Raising a lower bound one three-body moment at a time: one B–C σ bond and one C–N σ bond of the molecule NC1=BO1 with its N–C bond stretched to 2.05 Å

The molecule CH₂BNO (SMILES NC1=BO1), with its N–C bond stretched from 1.31 to 2.05 Å. Bond lengths in Å: C–B 1.52. We keep 4 electrons in 4 localized RHF/6-31G orbitals, and freeze the other 24. Filled in the mean field: 1 = σ(C–B), 2 = σ(N–C). Empty: 3 = σ*(N–C), 4 = σ*(C–B).

Let a_p and b_p remove an up and a down electron from orbital p, and E_pq = a_p†a_q + b_p†b_q. Then H = Σ h_pq E_pq + ½ Σ (pq|rs) (E_pq E_rs − δ_qr E_ps) is defined by these rounded integrals, with h_pq = h_qp and (pq|rs) = (qp|rs) = (rs|pq). Any others are set to zero. That can drop small repulsion integrals, apart from their mean field, which we add to h. With that and the rounding, this H is only a model of the active space. Energies are in millihartree.
h11 = −2104, h22 = −1781, h33 = −1488, h44 = −926, h12 = −45, h13 = 37, h14 = −216, h23 = 216, h24 = 50, h34 = 31
(11|11) = 657, (11|22) = 374, (11|33) = 404, (11|44) = 489, (22|22) = 500, (22|33) = 518, (22|44) = 287, (33|33) = 570, (33|44) = 303, (44|44) = 516
(12|12) = 39, (13|13) = 30, (14|14) = 89, (23|23) = 172, (24|24) = 20, (34|34) = 11
(11|12) = −39, (11|13) = 15, (11|14) = 105, (11|23) = −130, (11|34) = 28, (22|12) = 40, (22|13) = −22, (22|14) = 50, (22|23) = 14, (22|24) = −38, (22|34) = 15, (33|12) = 39, (33|13) = −23, (33|14) = 67, (33|23) = 9, (33|24) = −42, (33|34) = 20, (44|12) = −57, (44|13) = 29, (44|14) = −7, (44|23) = −91, (44|24) = 34, (44|34) = 14
(12|13) = −31, (12|14) = 12, (12|23) = 7, (12|24) = −13, (12|34) = −4, (13|14) = −7, (13|23) = 14, (13|24) = 4, (13|34) = 4, (14|23) = −32, (14|24) = −28, (14|34) = 16, (23|34) = −23, (24|34) = −8

E₀ is the lowest energy of this finite-basis H for N↑ = 2 up and N↓ = 2 down electrons. Write u_p = a_p†a_p and d_p = b_p†b_p for the occupations. ⟨H⟩ is linear in the moments, the expectation values of normal-ordered products, which make up the reduced density matrices (RDMs). As H is real, we can take the state to be real, so that a product and its adjoint have the same moment. We also average every state over exchanging up and down, so that ⟨d1⟩ = ⟨u1⟩ and so on. Minimizing ⟨H⟩ over all values of the moments that meet a chosen set of necessary conditions is a semidefinite program, and gives a lower bound (the variational 2-RDM method, or bootstrap).

The N-representability conditions that we impose are:
- Sum rules: ⟨(N↑ − 2)X⟩ = ⟨(N↓ − 2)X⟩ = 0, where X is 1, a_p†a_q or b_p†b_q.
- Products of occupations have the moments of some probability distribution over determinants. Any other moment has the box bounds ±0.5.
- The square O†O has ⟨O†O⟩ ≥ 0 for every real combination O of the operators in a chosen basis, so that their moment matrix ⟨A†B⟩ is positive semidefinite. It has a block for each way of changing N↑ and N↓, up to exchanging them: a†a (with b†b and 1), a†b, aa, ba, a†a†, a†b†, a and a†. Complete blocks give the P (pair), Q (hole pair) and G (particle–hole) conditions.

This H is small enough to diagonalize, so we do that first. To make a trial state, we take the main kets of the exact lowest state, and optimize and round their amplitudes. This trial state, which we don't normalize, gives an upper bound. In its kets, pq creates the singlet pair a_p†b_q† + a_q†b_p†, and pp creates a_p†b_p†.
ψ = 50|11 22⟩ − 10|11 33⟩ − 2|22 44⟩ + |11 34⟩ − |12 44⟩ + |14 23⟩
Its energy is U ≈ −5237.855, and its correlation energy, counted from its first ket, is 43. The orbitals hold 1.99, 1.92, 0.08 and 0.01 electrons. By the gap we mean U minus the lower bound, and by a gain or loss a rise or fall of the lower bound.

Let T be a product that moves one or two electrons, and let Π project on a pattern of occupations of some spin orbitals that T leaves alone, its spectators. The Cauchy–Schwarz inequality gives |⟨ΠT⟩| ≤ √(⟨ΠT†T⟩⟨ΠTT†⟩), which is the condition from a 2×2 moment matrix. For T = a1†a2, say, T†T = u2(1 − u1) and TT† = u1(1 − u2). So the right side has the probabilities of the determinants that ΠT acts on and leads to, and our distribution gives both. With one spectator for a T that moves two electrons, or two for a T that moves one, the left sides for all the patterns share a single new three-body moment z: the average of T times the spectators' occupations. Each confines z to an interval, and if the intervals don't meet, the minimizer is ruled out.

We start with these operators in the basis:
Complete blocks: aa, ba
The bound is then −5563.

At each step we add one three-body moment with its inequalities. A candidate's conflict is the highest lower end of its intervals minus the lowest upper end, which is never positive in a true state. We work it out for every new moment whose patterns can all occur. Where it is positive, we shortlist the moments with the largest conflicts, the best by a cheap score that uses ψ, and a few at random. We try each candidate by solving again, and keep the best. Those that we show or work through are picked afterwards: the winner, and a random sample of the others. Choices are made before rounding, and ties or very near ties are broken arbitrarily. Gains, losses and computed bounds follow from the rounded gaps, so a very small gain or loss shows as zero. Moments, matrix entries, weights and other diagnostics are each rounded from unrounded values, so they can disagree in the last digits, or show as zero when small. Numbers are computed in floating point unless they are called proved. Proved bounds are rounded outwards, and the windows between them come from the printed numbers, as do percentages. By the minimizer we mean the optimal moments, taken near their analytic centre if they aren't unique.

Step 1. The gap is 325. We try 17 candidates, and show 8.
The off-diagonal moments that lower the minimizer's energy most, relative to ψ, are ⟨d1a2†a3⟩ = 0.22 (0.00 in ψ; coefficient −520 in ⟨H⟩, counting every term with this moment), ⟨d2a1†a2⟩ = −0.5 (0.00 in ψ; coefficient 160 in ⟨H⟩), ⟨d1a1†a2⟩ = 0.5 (0.00 in ψ; coefficient −156 in ⟨H⟩) and ⟨d1a1†a4⟩ = −0.11 (0.00 in ψ; coefficient 420 in ⟨H⟩).
The minimizer's likeliest determinants, leaving out mirror images, have these probabilities (and in ψ): u1u2d1d2 0.89 (0.96), u1u3d2d3 0.022 (0.0000), u1u2d1d3 0.0085 (0.0000), u1u2d2d3 0.0084 (0.0000), u1u3d3d4 0.0080 (0.0000), u1u2d3d4 0.0052 (0.0004), u1u4d3d4 0.0029 (0.0000).
(a) Take T = a1†a2 and z = ⟨d1d2T⟩. The minimizer has ⟨T⟩ = 0.00 (0.0004 in ψ; coefficient −180 in ⟨H⟩), ⟨d1T⟩ = 0.50 (0.00 in ψ; coefficient −156 in ⟨H⟩) and ⟨d2T⟩ = −0.50 (0.00 in ψ; coefficient 160 in ⟨H⟩).
For d1 = 1 and d2 = 1, |z| ≤ √(0.0084 × 0.0085) = 0.01.
For d1 = 1 and d2 = 0, |⟨d1T⟩ − z| ≤ √(0.024 × 0) = 0.00, so 0.50 ≤ z ≤ 0.50.
For d1 = 0 and d2 = 1, |⟨d2T⟩ − z| ≤ √(0 × 0.024) = 0.00, so −0.50 ≤ z ≤ −0.50.
For d1 = 0 and d2 = 0, |⟨T⟩ − ⟨d1T⟩ − ⟨d2T⟩ + z| ≤ √(0 × 0.011) = 0.00, so 0.00 ≤ z ≤ 0.00.
The conflict is 1.00, and adding z gains 117.
(b) Take T = a1†a2 and z = ⟨d2d3T⟩. The minimizer has ⟨T⟩ = 0.00 (0.0004 in ψ; coefficient −180 in ⟨H⟩), ⟨d2T⟩ = −0.50 (0.00 in ψ; coefficient 160 in ⟨H⟩) and ⟨d3T⟩ = 0.00 (−0.0004 in ψ; coefficient 156 in ⟨H⟩).
For d2 = 1 and d3 = 1, |z| ≤ √(0 × 0.022) = 0.00.
For d2 = 1 and d3 = 0, |⟨d2T⟩ − z| ≤ √(0.0084 × 0.010) = 0.01, so −0.51 ≤ z ≤ −0.49.
For d2 = 0 and d3 = 1, |⟨d3T⟩ − z| ≤ √(0.024 × 0.011) = 0.02, so −0.02 ≤ z ≤ 0.02.
For d2 = 0 and d3 = 0, |⟨T⟩ − ⟨d2T⟩ − ⟨d3T⟩ + z| ≤ √(0 × 0) = 0.00, so −0.50 ≤ z ≤ −0.50.
The conflict is 0.50, and adding z gains 123.
Other candidates:
T | spectators | conflict | gain
a1†a2 | u4, d2 | 0.49 | 98
a1†a2 | d1, d4 | 0.50 | 121
a2†a3 | d1, d2 | 0.34 | 49
a1†b1†b2a2 | u3 | 0.50 | 53
a1†b1†b2a2 | u4 | 0.50 | 53
a1†b2†b4a2 | u4 | 0.062 | 2
We keep T = a1†a2 with spectators d2 and d3.

Step 2. The gap is 201.8. We try 15 candidates, and show 10.
(a) Take T = a2†a3 and z = ⟨u1d2T⟩. The minimizer has ⟨T⟩ = 0.072 (0.00 in ψ; coefficient 864 in ⟨H⟩), ⟨u1T⟩ = 0.073 (0.00 in ψ; coefficient −396 in ⟨H⟩) and ⟨d2T⟩ = −0.148 (0.00 in ψ; coefficient 56 in ⟨H⟩).
For u1 = 1 and d2 = 1, |z| ≤ √(0.0291 × 0.858) = 0.158.
For u1 = 1 and d2 = 0, |⟨u1T⟩ − z| ≤ √(0.042 × 0.0346) = 0.038, so 0.035 ≤ z ≤ 0.111.
For u1 = 0 and d2 = 1, |⟨d2T⟩ − z| ≤ √(0.012 × 0.00090) = 0.003, so −0.151 ≤ z ≤ −0.145.
For u1 = 0 and d2 = 0, |⟨T⟩ − ⟨u1T⟩ − ⟨d2T⟩ + z| ≤ √(0.0055 × 0.0018) = 0.003, so −0.150 ≤ z ≤ −0.144.
The conflict is 0.180, and adding z gains 39.8.
(b) Take T = a2†a3 and z = ⟨d1d2T⟩. The minimizer has ⟨T⟩ = 0.07 (0.00 in ψ; coefficient 864 in ⟨H⟩), ⟨d1T⟩ = 0.26 (0.00 in ψ; coefficient −520 in ⟨H⟩) and ⟨d2T⟩ = −0.15 (0.00 in ψ; coefficient 56 in ⟨H⟩).
For d1 = 1 and d2 = 1, |z| ≤ √(0.035 × 0.86) = 0.17.
For d1 = 1 and d2 = 0, |⟨d1T⟩ − z| ≤ √(0.042 × 0.025) = 0.03, so 0.23 ≤ z ≤ 0.29.
For d1 = 0 and d2 = 1, |⟨d2T⟩ − z| ≤ √(0.0062 × 0.00090) = 0.00, so −0.15 ≤ z ≤ −0.15.
For d1 = 0 and d2 = 0, |⟨T⟩ − ⟨d1T⟩ − ⟨d2T⟩ + z| ≤ √(0.0055 × 0.012) = 0.01, so 0.03 ≤ z ≤ 0.05.
The conflict is 0.38, and adding z gains 46.7.
Other candidates:
T | spectators | conflict | gain
a1†a3 | d2, d4 | 0.053 | 2.1
a2†a3 | d1, d4 | 0.19 | 44.9
a2†a3 | d2, d3 | 0.19 | 46.4
a2†a3 | d2, d4 | 0.18 | 40.7
a1†b1†b2a2 | u3 | 0.49 | 36.1
a1†b1†b4a4 | u3 | 0.055 | 0.7
a1†b2†b1a2 | u3 | 0.49 | 17.2
a1†b2†b1a2 | u4 | 0.49 | 17.2
We keep T = a2†a3 with spectators d1 and d2.

Step 3. The gap is 155.1. We try 15 candidates, and show 10.
Off the diagonal, the energy is lowered most by ⟨d1a1†a4⟩ = −0.10 (0.00 in ψ; coefficient 420 in ⟨H⟩), ⟨a1†b2†b1a2⟩ = −0.5 (0.00 in ψ; coefficient 78 in ⟨H⟩), ⟨a1†b1†b2a2⟩ = −0.5 (0.00 in ψ; coefficient 78 in ⟨H⟩) and ⟨a1†b2†b1a3⟩ = 0.20 (0.00 in ψ; coefficient −124 in ⟨H⟩).
(a) Take T = a1†a3 and z = ⟨u4d3T⟩. The minimizer has ⟨T⟩ = 0.041 (0.00 in ψ; coefficient 148 in ⟨H⟩), ⟨u4T⟩ = −0.004 (0.000 in ψ; coefficient 52 in ⟨H⟩) and ⟨d3T⟩ = 0.008 (0.000 in ψ; coefficient −92 in ⟨H⟩).
For u4 = 1 and d3 = 1, |z| ≤ √(0.010 × 0) = 0.000.
For u4 = 1 and d3 = 0, |⟨u4T⟩ − z| ≤ √(0.0061 × 0.0016) = 0.003, so −0.007 ≤ z ≤ −0.001.
For u4 = 0 and d3 = 1, |⟨d3T⟩ − z| ≤ √(0.0142 × 0.027) = 0.020, so −0.012 ≤ z ≤ 0.028.
For u4 = 0 and d3 = 0, |⟨T⟩ − ⟨u4T⟩ − ⟨d3T⟩ + z| ≤ √(0 × 0.87) = 0.000, so −0.037 ≤ z ≤ −0.037.
The conflict is 0.037, and adding z gains 0.2.
(b) Take T = a1†b1†b2a2 and z = ⟨u4T⟩. The minimizer has ⟨T⟩ = −0.50 (0.00 in ψ; coefficient 78 in ⟨H⟩).
For u4 = 1, |z| ≤ √(0.0017 × 0.00029) = 0.00.
For u4 = 0, |⟨T⟩ − z| ≤ √(0.0012 × 0.024) = 0.01, so −0.51 ≤ z ≤ −0.49.
The conflict is 0.49, and adding z gains 27.7.
Other candidates:
T | spectators | conflict | gain
a1†a4 | d1, d2 | 0.11 | 5.3
a1†a4 | d1, d4 | 0.059 | 5.2
a1†b1†b2a2 | u3 | 0.49 | 27.7
a1†b2†b1a2 | u3 | 0.49 | 29.4
a1†b2†b1a2 | u4 | 0.49 | 29.4
a1†b2†b1a3 | u2 | 0.19 | 15.1
a1†b2†b1a3 | u4 | 0.19 | 15.1
a2†b3†b4a3 | d1 | 0.017 | 2.2
We keep T = a1†b2†b1a2 with spectator u3.

Step 4. The gap is 125.7. We try 14 candidates, and show 7.
The minimizer's likeliest determinants, leaving out mirror images, have these probabilities (and in ψ): u1u2d1d2 0.85 (0.96), u1u3d1d3 0.034 (0.038), u1u2d1d3 0.019 (0.0000), u1u3d2d3 0.017 (0.0000), u1u2d3d4 0.0059 (0.0004), u1u3d3d4 0.0058 (0.0000), u3u4d3d4 0.0040 (0.0000).
(a) Take T = a1†a4 and z = ⟨d2d3T⟩. The minimizer has ⟨T⟩ = −0.020 (0.000 in ψ; coefficient −864 in ⟨H⟩), ⟨d2T⟩ = 0.051 (0.00 in ψ; coefficient 200 in ⟨H⟩) and ⟨d3T⟩ = −0.001 (0.0000 in ψ; coefficient 268 in ⟨H⟩).
For d2 = 1 and d3 = 1, |z| ≤ √(0 × 0.017) = 0.000.
For d2 = 1 and d3 = 0, |⟨d2T⟩ − z| ≤ √(0.0119 × 0.876) = 0.102, so −0.051 ≤ z ≤ 0.153.
For d2 = 0 and d3 = 1, |⟨d3T⟩ − z| ≤ √(0.0099 × 0.064) = 0.025, so −0.026 ≤ z ≤ 0.024.
For d2 = 0 and d3 = 0, |⟨T⟩ − ⟨d2T⟩ − ⟨d3T⟩ + z| ≤ √(0.0015 × 0) = 0.000, so 0.070 ≤ z ≤ 0.070.
The conflict is 0.070, and adding z gains 7.8.
(b) Take T = a1†b1†b2a2 and z = ⟨u3T⟩. The minimizer has ⟨T⟩ = −0.50 (0.00 in ψ; coefficient 78 in ⟨H⟩).
For u3 = 1, |z| ≤ √(0.00055 × 0.034) = 0.00.
For u3 = 0, |⟨T⟩ − z| ≤ √(0.0025 × 0.00025) = 0.00, so −0.50 ≤ z ≤ −0.50.
The conflict is 0.50, and adding z gains 24.8.
Other candidates:
T | spectators | conflict | gain
a1†a4 | d1, d2 | 0.12 | 7.0
a3†a4 | d2, d4 | 0.0069 | 0.1
a1†b2†b1a3 | u2 | 0.24 | 21.4
a1†b2†b1a3 | d3 | 0.25 | 22.6
a2†b3†b4a3 | d1 | 0.014 | 1.4
We keep T = a1†b1†b2a2 with spectator u3.

Step 5. The gap is 100.9. We try 15 candidates, and show 7.
Off the diagonal, the energy is lowered most by ⟨d1a1†a4⟩ = −0.08 (0.00 in ψ; coefficient 420 in ⟨H⟩), ⟨a2†b2†b3a3⟩ = −0.28 (−0.19 in ψ; coefficient 344 in ⟨H⟩), ⟨a1†b2†b1a3⟩ = 0.24 (0.00 in ψ; coefficient −124 in ⟨H⟩) and ⟨d1a2†a3⟩ = 0.04 (0.00 in ψ; coefficient −520 in ⟨H⟩).
(a) Take T = a3†a4 and z = ⟨u1d3T⟩. The minimizer has ⟨T⟩ = −0.0201 (−0.003 in ψ; coefficient 124 in ⟨H⟩), ⟨u1T⟩ = −0.0120 (−0.003 in ψ; coefficient 140 in ⟨H⟩) and ⟨d3T⟩ = −0.0176 (−0.004 in ψ; coefficient 80 in ⟨H⟩).
For u1 = 1 and d3 = 1, |z| ≤ √(0.00099 × 0.0624) = 0.0079.
For u1 = 1 and d3 = 0, |⟨u1T⟩ − z| ≤ √(0.00119 × 0.0170) = 0.0045, so −0.0165 ≤ z ≤ −0.0075.
For u1 = 0 and d3 = 1, |⟨d3T⟩ − z| ≤ √(0 × 0.029) = 0.0000, so −0.0176 ≤ z ≤ −0.0176.
For u1 = 0 and d3 = 0, |⟨T⟩ − ⟨u1T⟩ − ⟨d3T⟩ + z| ≤ √(0.0083 × 0.00099) = 0.0029, so −0.0124 ≤ z ≤ −0.0066.
The conflict is 0.0097, and adding z gains 0.1.
(b) Take T = a1†b2†b1a3 and z = ⟨d3T⟩. The minimizer has ⟨T⟩ = 0.24 (0.00 in ψ; coefficient −124 in ⟨H⟩).
For d3 = 1, |z| ≤ √(0.034 × 0.0010) = 0.01.
For d3 = 0, |⟨T⟩ − z| ≤ √(0.0010 × 0.0011) = 0.00, so 0.24 ≤ z ≤ 0.24.
The conflict is 0.23, and adding z gains 20.5.
Other candidates:
T | spectators | conflict | gain
a1†a3 | d1, d2 | 0.21 | 10.5
a1†a4 | d1, d2 | 0.11 | 5.6
a1†a4 | d1, d4 | 0.068 | 5.8
a2†b2†b3a3 | u1 | 0.10 | 4.9
a1†b3†b4a2 | u4 | 0.013 | 0.5
We keep T = a1†b2†b1a3 with spectator d3.

Step 6. The gap is 80.4. We try 15 candidates, and show 11.
(a) Take T = a1†a4 and z = ⟨d1d2T⟩. The minimizer has ⟨T⟩ = −0.005 (0.000 in ψ; coefficient −864 in ⟨H⟩), ⟨d1T⟩ = −0.077 (0.00 in ψ; coefficient 420 in ⟨H⟩) and ⟨d2T⟩ = 0.067 (0.00 in ψ; coefficient 200 in ⟨H⟩).
For d1 = 1 and d2 = 1, |z| ≤ √(0.00673 × 0.87) = 0.077.
For d1 = 1 and d2 = 0, |⟨d1T⟩ − z| ≤ √(0.0037 × 0.0069) = 0.005, so −0.082 ≤ z ≤ −0.072.
For d1 = 0 and d2 = 1, |⟨d2T⟩ − z| ≤ √(0.00027 × 0.046) = 0.004, so 0.063 ≤ z ≤ 0.071.
For d1 = 0 and d2 = 0, |⟨T⟩ − ⟨d1T⟩ − ⟨d2T⟩ + z| ≤ √(0.0082 × 0.0023) = 0.004, so −0.009 ≤ z ≤ −0.001.
The conflict is 0.135, and adding z gains 6.0.
(b) Take T = a2†b2†b3a3 and z = ⟨u4T⟩. The minimizer has ⟨T⟩ = −0.28 (−0.19 in ψ; coefficient 344 in ⟨H⟩).
For u4 = 1, |z| ≤ √(0.010 × 0.0070) = 0.01.
For u4 = 0, |⟨T⟩ − z| ≤ √(0.0064 × 0.88) = 0.08, so −0.36 ≤ z ≤ −0.20.
The conflict is 0.19, and adding z gains 9.7.
Other candidates:
T | spectators | conflict | gain
a1†a3 | u2, d1 | 0.17 | 12.7
a1†a3 | d1, d2 | 0.29 | 12.5
a1†a3 | d1, d4 | 0.18 | 14.2
a1†a3 | d2, d3 | 0.18 | 14.4
a1†a4 | u3, d2 | 0.070 | 5.8
a1†a4 | d1, d3 | 0.074 | 6.4
a1†a4 | d2, d4 | 0.074 | 6.4
a2†a4 | u3, d3 | 0.0021 | 0.0
a2†b2†b3a3 | u1 | 0.20 | 9.7
We keep T = a1†a3 with spectators d2 and d3.

Step 7. The gap is 66.0. We try 16 candidates, and show 10.
Off the diagonal, the energy is lowered most by ⟨d1a1†a4⟩ = −0.10 (0.00 in ψ; coefficient 420 in ⟨H⟩), ⟨d1a2†a3⟩ = 0.07 (0.00 in ψ; coefficient −520 in ⟨H⟩), ⟨a2†b2†b3a3⟩ = −0.26 (−0.19 in ψ; coefficient 344 in ⟨H⟩) and ⟨u1a2†a3⟩ = 0.05 (0.00 in ψ; coefficient −396 in ⟨H⟩).
The minimizer's likeliest determinants, leaving out mirror images, have these probabilities (and in ψ): u1u2d1d2 0.88 (0.96), u1u3d2d3 0.020 (0.0000), u1u3d1d3 0.019 (0.038), u3u4d3d4 0.0078 (0.0000), u1u3d3d4 0.0058 (0.0000), u1u2d2d4 0.0054 (0.0000), u1u4d2d3 0.0026 (0.0000).
Take T = a1†a4 and z = ⟨d1d4T⟩. The minimizer has ⟨T⟩ = 0.004 (0.000 in ψ; coefficient −864 in ⟨H⟩), ⟨d1T⟩ = −0.102 (0.00 in ψ; coefficient 420 in ⟨H⟩) and ⟨d4T⟩ = 0.012 (0.000 in ψ; coefficient −28 in ⟨H⟩).
For d1 = 1 and d4 = 1, |z| ≤ √(0.0024 × 0.0017) = 0.002.
For d1 = 1 and d4 = 0, |⟨d1T⟩ − z| ≤ √(0.0124 × 0.908) = 0.106, so −0.208 ≤ z ≤ 0.004.
For d1 = 0 and d4 = 1, |⟨d4T⟩ − z| ≤ √(0.0096 × 0.012) = 0.011, so 0.001 ≤ z ≤ 0.023.
For d1 = 0 and d4 = 0, |⟨T⟩ − ⟨d1T⟩ − ⟨d4T⟩ + z| ≤ √(0 × 0.020) = 0.000, so −0.094 ≤ z ≤ −0.094.
The conflict is 0.095, and adding z gains 11.8.
Other candidates:
T | spectators | conflict | gain
a1†a4 | u2, d2 | 0.080 | 8.6
a1†a4 | u3, d1 | 0.088 | 10.0
a1†a4 | u3, d2 | 0.080 | 8.6
a1†a4 | d1, d2 | 0.17 | 10.6
a1†a4 | d2, d3 | 0.092 | 11.8
a1†a4 | d2, d4 | 0.082 | 8.4
a1†b2†b3a4 | u2 | 0.10 | 2.1
a1†b2†b3a4 | u3 | 0.10 | 2.1
a2†b2†b3a3 | u1 | 0.10 | 5.5
We keep T = a1†a4 with spectators d1 and d4.

Step 8. The gap is 54.2. We try 18 candidates, and show 10.
(a) Take T = a2†a4 and z = ⟨d1d2T⟩. The minimizer has ⟨T⟩ = 0.004 (0.000 in ψ; coefficient 200 in ⟨H⟩), ⟨d1T⟩ = −0.056 (0.00 in ψ; coefficient 0 in ⟨H⟩) and ⟨d2T⟩ = 0.067 (0.00 in ψ; coefficient −152 in ⟨H⟩).
For d1 = 1 and d2 = 1, |z| ≤ √(0.00181 × 0.90) = 0.040.
For d1 = 1 and d2 = 0, |⟨d1T⟩ − z| ≤ √(0.0037 × 0.025) = 0.010, so −0.066 ≤ z ≤ −0.046.
For d1 = 0 and d2 = 1, |⟨d2T⟩ − z| ≤ √(0.0078 × 0.0068) = 0.007, so 0.060 ≤ z ≤ 0.074.
For d1 = 0 and d2 = 0, |⟨T⟩ − ⟨d1T⟩ − ⟨d2T⟩ + z| ≤ √(0.0046 × 0.0049) = 0.005, so 0.002 ≤ z ≤ 0.012.
The conflict is 0.106, and adding z gains 3.1.
(b) Take T = a2†a4 and z = ⟨d2d4T⟩. The minimizer has ⟨T⟩ = 0.004 (0.000 in ψ; coefficient 200 in ⟨H⟩), ⟨d2T⟩ = 0.067 (0.00 in ψ; coefficient −152 in ⟨H⟩) and ⟨d4T⟩ = 0.003 (0.0000 in ψ; coefficient 136 in ⟨H⟩).
For d2 = 1 and d4 = 1, |z| ≤ √(0.0029 × 0) = 0.000.
For d2 = 1 and d4 = 0, |⟨d2T⟩ − z| ≤ √(0.00669 × 0.90) = 0.078, so −0.011 ≤ z ≤ 0.145.
For d2 = 0 and d4 = 1, |⟨d4T⟩ − z| ≤ √(0.0056 × 0.0067) = 0.006, so −0.003 ≤ z ≤ 0.009.
For d2 = 0 and d4 = 0, |⟨T⟩ − ⟨d2T⟩ − ⟨d4T⟩ + z| ≤ √(0.0027 × 0.023) = 0.008, so 0.058 ≤ z ≤ 0.074.
The conflict is 0.058, and adding z gains 3.3.
Other candidates:
T | spectators | conflict | gain
a2†a4 | d1, d3 | 0.058 | 3.4
a1†a2†a4a3 | d3 | 0.071 | 3.2
a1†b1†b3a2 | u4 | 0.084 | 5.0
a1†b1†b3a2 | d4 | 0.082 | 5.0
a1†b2†b3a2 | u3 | 0.10 | 1.2
a1†b2†b3a2 | d1 | 0.10 | 1.0
a1†b2†b3a4 | u3 | 0.086 | 1.9
a2†b2†b3a3 | u1 | 0.13 | 8.7
We keep T = a2†b2†b3a3 with spectator u1.

Step 9. The gap is 45.5. We try 16 candidates, and show 11.
Off the diagonal, the energy is lowered most by ⟨a1†b1†b4a4⟩ = −0.12 (−0.04 in ψ; coefficient 178 in ⟨H⟩), ⟨d1a1†a4⟩ = −0.031 (0.000 in ψ; coefficient 420 in ⟨H⟩), ⟨d2a2†a4⟩ = 0.08 (0.00 in ψ; coefficient −152 in ⟨H⟩) and ⟨a1†a2†a4a3⟩ = −0.10 (−0.02 in ψ; coefficient 144 in ⟨H⟩).
(a) Take T = a2†a4 and z = ⟨u1d1T⟩. The minimizer has ⟨T⟩ = 0.012 (0.000 in ψ; coefficient 200 in ⟨H⟩), ⟨u1T⟩ = 0.017 (0.000 in ψ; coefficient −48 in ⟨H⟩) and ⟨d1T⟩ = −0.056 (0.00 in ψ; coefficient 0 in ⟨H⟩).
For u1 = 1 and d1 = 1, |z| ≤ √(0.00227 × 0.91) = 0.045.
For u1 = 1 and d1 = 0, |⟨u1T⟩ − z| ≤ √(0.0028 × 0.0046) = 0.004, so 0.013 ≤ z ≤ 0.021.
For u1 = 0 and d1 = 1, |⟨d1T⟩ − z| ≤ √(0.0057 × 0.0076) = 0.007, so −0.063 ≤ z ≤ −0.049.
For u1 = 0 and d1 = 0, |⟨T⟩ − ⟨u1T⟩ − ⟨d1T⟩ + z| ≤ √(0.0059 × 0.0022) = 0.004, so −0.055 ≤ z ≤ −0.047.
The conflict is 0.062, and adding z gains 4.1.
(b) Take T = a1†b1†b3a2 and z = ⟨d2T⟩. The minimizer has ⟨T⟩ = 0.074 (0.00 in ψ; coefficient −124 in ⟨H⟩).
For d2 = 1, |z| ≤ √(0.00083 × 0.0016) = 0.001.
For d2 = 0, |⟨T⟩ − z| ≤ √(0.0058 × 0.0011) = 0.003, so 0.071 ≤ z ≤ 0.077.
The conflict is 0.070, and adding z gains 4.6.
Other candidates:
T | spectators | conflict | gain
a2†a4 | u3, d2 | 0.061 | 3.6
a2†a4 | d1, d3 | 0.065 | 4.2
a2†a4 | d1, d4 | 0.061 | 3.8
a2†a4 | d2, d3 | 0.061 | 3.7
a3†a4 | u2, d1 | 0.0036 | 0.2
a1†a3†a4a2 | d1 | 0.0046 | 0.2
a1†b1†b3a2 | u3 | 0.070 | 4.6
a1†b1†b3a2 | d4 | 0.070 | 4.6
a2†b4†b3a4 | u3 | 0.0038 | 0.3
We keep T = a1†b1†b3a2 with spectator d2.

Step 10. The gap is 40.9. We try 15 candidates, and show 8.
The minimizer's likeliest determinants, leaving out mirror images, have these probabilities (and in ψ): u1u2d1d2 0.90 (0.96), u1u3d1d3 0.050 (0.038), u1u3d3d4 0.0056 (0.0000), u2u4d3d4 0.0036 (0.0000), u1u2d2d3 0.0025 (0.0000), u2u4d2d4 0.0024 (0.0015), u1u4d2d4 0.0019 (0.0004).
(a) Take T = a1†a4 and z = ⟨u2d4T⟩. The minimizer has ⟨T⟩ = −0.026 (0.000 in ψ; coefficient −864 in ⟨H⟩), ⟨u2T⟩ = −0.025 (0.000 in ψ; coefficient 252 in ⟨H⟩) and ⟨d4T⟩ = 0.002 (0.0000 in ψ; coefficient −28 in ⟨H⟩).
For u2 = 1 and d4 = 1, |z| ≤ √(0.0078 × 0.0014) = 0.003.
For u2 = 1 and d4 = 0, |⟨u2T⟩ − z| ≤ √(0 × 0.91) = 0.000, so −0.025 ≤ z ≤ −0.025.
For u2 = 0 and d4 = 1, |⟨d4T⟩ − z| ≤ √(0.0043 × 0.0056) = 0.005, so −0.003 ≤ z ≤ 0.007.
For u2 = 0 and d4 = 0, |⟨T⟩ − ⟨u2T⟩ − ⟨d4T⟩ + z| ≤ √(0.0065 × 0.053) = 0.019, so −0.016 ≤ z ≤ 0.022.
The conflict is 0.022, and adding z gains 0.1.
(b) Take T = a2†a4 and z = ⟨u1d1T⟩. The minimizer has ⟨T⟩ = 0.008 (0.000 in ψ; coefficient 200 in ⟨H⟩), ⟨u1T⟩ = 0.014 (0.000 in ψ; coefficient −48 in ⟨H⟩) and ⟨d1T⟩ = −0.054 (0.00 in ψ; coefficient 0 in ⟨H⟩).
For u1 = 1 and d1 = 1, |z| ≤ √(0.00272 × 0.91) = 0.050.
For u1 = 1 and d1 = 0, |⟨u1T⟩ − z| ≤ √(0.0033 × 0.0025) = 0.003, so 0.011 ≤ z ≤ 0.017.
For u1 = 0 and d1 = 1, |⟨d1T⟩ − z| ≤ √(0.0056 × 0.0054) = 0.005, so −0.059 ≤ z ≤ −0.049.
For u1 = 0 and d1 = 0, |⟨T⟩ − ⟨u1T⟩ − ⟨d1T⟩ + z| ≤ √(0.0053 × 0.0022) = 0.003, so −0.051 ≤ z ≤ −0.045.
The conflict is 0.060, and adding z gains 4.0.
Other candidates:
T | spectators | conflict | gain
a1†a2 | d1, d4 | 0.0073 | 0.2
a1†a4 | u3, d4 | 0.022 | 0.1
a2†a4 | d1, d2 | 0.12 | 3.9
a2†a4 | d1, d3 | 0.064 | 4.4
a2†a4 | d1, d4 | 0.057 | 3.5
a2†a4 | d2, d4 | 0.064 | 4.4
We keep T = a2†a4 with spectators d1 and d3.

Step 11. The gap is 36.5. We try 16 candidates, and show 7.
Off the diagonal, the energy is lowered most by ⟨a1†b1†b4a4⟩ = −0.11 (−0.04 in ψ; coefficient 178 in ⟨H⟩), ⟨d1a1†a4⟩ = −0.031 (0.000 in ψ; coefficient 420 in ⟨H⟩), ⟨a2†b2†b3a3⟩ = −0.23 (−0.19 in ψ; coefficient 344 in ⟨H⟩) and ⟨a1†a2†a4a3⟩ = −0.09 (−0.02 in ψ; coefficient 144 in ⟨H⟩).
Take T = a1†b2†b3a2 and z = ⟨d1T⟩. The minimizer has ⟨T⟩ = −0.061 (0.00 in ψ; coefficient 28 in ⟨H⟩).
For d1 = 1, |z| ≤ √(0.0032 × 0.0020) = 0.003.
For d1 = 0, |⟨T⟩ − z| ≤ √(0.0037 × 0.0014) = 0.002, so −0.063 ≤ z ≤ −0.059.
The conflict is 0.056, and adding z gains 1.0.
Other candidates:
T | spectators | conflict | gain
a1†b1†b3a3 | u2 | 0.055 | 0.8
a1†b1†b4a4 | u2 | 0.035 | 1.0
a1†b2†b3a2 | d4 | 0.056 | 1.0
a1†b2†b4a2 | d1 | 0.066 | 1.7
a1†b2†b4a2 | d3 | 0.066 | 1.7
a1†b3†b1a3 | u2 | 0.052 | 2.8
We keep T = a1†b3†b1a3 with spectator u2.

Step 12. The gap is 33.7. We try 15 candidates, and show 8.
(a) Take T = a1†a3 and z = ⟨d3d4T⟩. The minimizer has ⟨T⟩ = 0.07083 (0.00 in ψ; coefficient 148 in ⟨H⟩), ⟨d3T⟩ = 0.00940 (0.000 in ψ; coefficient −92 in ⟨H⟩) and ⟨d4T⟩ = −0.00345 (0.0000 in ψ; coefficient 116 in ⟨H⟩).
For d3 = 1 and d4 = 1, |z| ≤ √(0.00361 × 0.000136) = 0.00070.
For d3 = 1 and d4 = 0, |⟨d3T⟩ − z| ≤ √(0.008612 × 0.00902) = 0.00881, so 0.00059 ≤ z ≤ 0.01821.
For d3 = 0 and d4 = 1, |⟨d4T⟩ − z| ≤ √(0.00520 × 0.003812) = 0.00445, so −0.00790 ≤ z ≤ 0.00100.
For d3 = 0 and d4 = 0, |⟨T⟩ − ⟨d3T⟩ − ⟨d4T⟩ + z| ≤ √(0.004632 × 0.9061) = 0.06478, so −0.12966 ≤ z ≤ −0.00010.
The conflict is 0.00069, and adding z gains 0.0.
(b) Take T = a1†b3†b2a2 and z = ⟨d4T⟩. The minimizer has ⟨T⟩ = −0.086 (0.00 in ψ; coefficient 28 in ⟨H⟩).
For d4 = 1, |z| ≤ √(0.0015 × 0.0031) = 0.002.
For d4 = 0, |⟨T⟩ − z| ≤ √(0.0052 × 0.043) = 0.015, so −0.101 ≤ z ≤ −0.071.
The conflict is 0.069, and adding z gains 1.6.
Other candidates:
T | spectators | conflict | gain
a1†a3 | d1, d3 | 0.00037 | 0.0
a1†b1†b4a4 | u2 | 0.035 | 1.1
a1†b1†b4a4 | u3 | 0.035 | 1.1
a1†b2†b4a2 | u3 | 0.067 | 1.7
a1†b2†b4a2 | u4 | 0.067 | 1.7
a1†b2†b4a2 | d1 | 0.066 | 1.7
We keep T = a1†b2†b4a2 with spectator u3.

Step 13. The gap is 32.0. We try 19 candidates, and show 10.
Off the diagonal, the energy is lowered most by ⟨d1a1†a4⟩ = −0.031 (0.000 in ψ; coefficient 420 in ⟨H⟩), ⟨a1†b1†b4a4⟩ = −0.11 (−0.04 in ψ; coefficient 178 in ⟨H⟩), ⟨a1†a2†a4a3⟩ = −0.10 (−0.02 in ψ; coefficient 144 in ⟨H⟩) and ⟨a1†b2†b3a4⟩ = 0.09 (0.02 in ψ; coefficient −128 in ⟨H⟩).
The minimizer's likeliest determinants, leaving out mirror images, have these probabilities (and in ψ): u1u2d1d2 0.91 (0.96), u1u3d1d3 0.044 (0.038), u1u2d2d3 0.0039 (0.0000), u3u4d3d4 0.0037 (0.0000), u2u4d3d4 0.0033 (0.0000), u1u3d3d4 0.0030 (0.0000), u1u3d2d3 0.0030 (0.0000).
Take T = a1†a2†a4a3 and z = ⟨d3T⟩. The minimizer has ⟨T⟩ = −0.098 (−0.02 in ψ; coefficient 144 in ⟨H⟩).
For d3 = 1, |z| ≤ √(0.0072 × 0.0067) = 0.007.
For d3 = 0, |⟨T⟩ − z| ≤ √(0.00338 × 0.91) = 0.055, so −0.153 ≤ z ≤ −0.043.
The conflict is 0.036, and adding z gains 1.8.
Other candidates:
T | spectators | conflict | gain
a1†a2†a4a3 | d1 | 0.039 | 1.4
a1†a2†a4a3 | d4 | 0.038 | 1.5
a1†a3†a4a2 | d4 | 0.0052 | 0.5
a1†b1†b3a3 | u2 | 0.048 | 0.8
a1†b1†b3a3 | u4 | 0.048 | 0.8
a1†b1†b4a4 | u2 | 0.033 | 1.0
a1†b1†b4a4 | u3 | 0.033 | 1.0
a1†b2†b3a4 | d1 | 0.038 | 0.9
a1†b3†b2a2 | d4 | 0.062 | 1.4
We keep T = a1†a2†a4a3 with spectator d3.

With 13 three-body moments, the bound is −5268.1 and the gap is 30.2. We stop here to keep the program small. This is what each of the earlier moments is now worth:
T | spectators | gain when added | loss if removed now
a1†a2 | d2, d3 | 123 | 140.0
a2†a3 | d1, d2 | 46.7 | 74.4
a1†b2†b1a2 | u3 | 29.4 | 38.0
a1†b1†b2a2 | u3 | 24.8 | 28.7
a1†b2†b1a3 | d3 | 20.5 | 28.5
a1†a3 | d2, d3 | 14.4 | 20.1
a1†a4 | d1, d4 | 11.8 | 16.4
a2†b2†b3a3 | u1 | 8.7 | 10.4
a1†b1†b3a2 | d2 | 4.6 | 4.7
a2†a4 | d1, d3 | 4.4 | 4.4
a1†b3†b1a3 | u2 | 2.8 | 2.9
a1†b2†b4a2 | u3 | 1.7 | 2.0
Adding all the 227 other such moments whose patterns can all occur would leave a gap of 15.87.
For comparison, complete P, Q and G conditions with our distribution over determinants but none of these inequalities would leave a gap of 2.630. Adding the T1 and T2 conditions as well, ⟨O†O + OO†⟩ ≥ 0 for every cubic O, would leave 1.930.

The sum-of-squares certificate for the conditions that we chose, rounded to rational numbers and verified in exact arithmetic, proves E₀ ≥ −5268.1.

With the trial state, we have proved −5268.1 ≤ E₀ ≤ −5237.8, a window of 30.3, or 70% of ψ's correlation energy. Our earlier diagonalization gave E₀ ≈ −5239.8, so the lower bound is off by 28.3 and the upper by 2.0.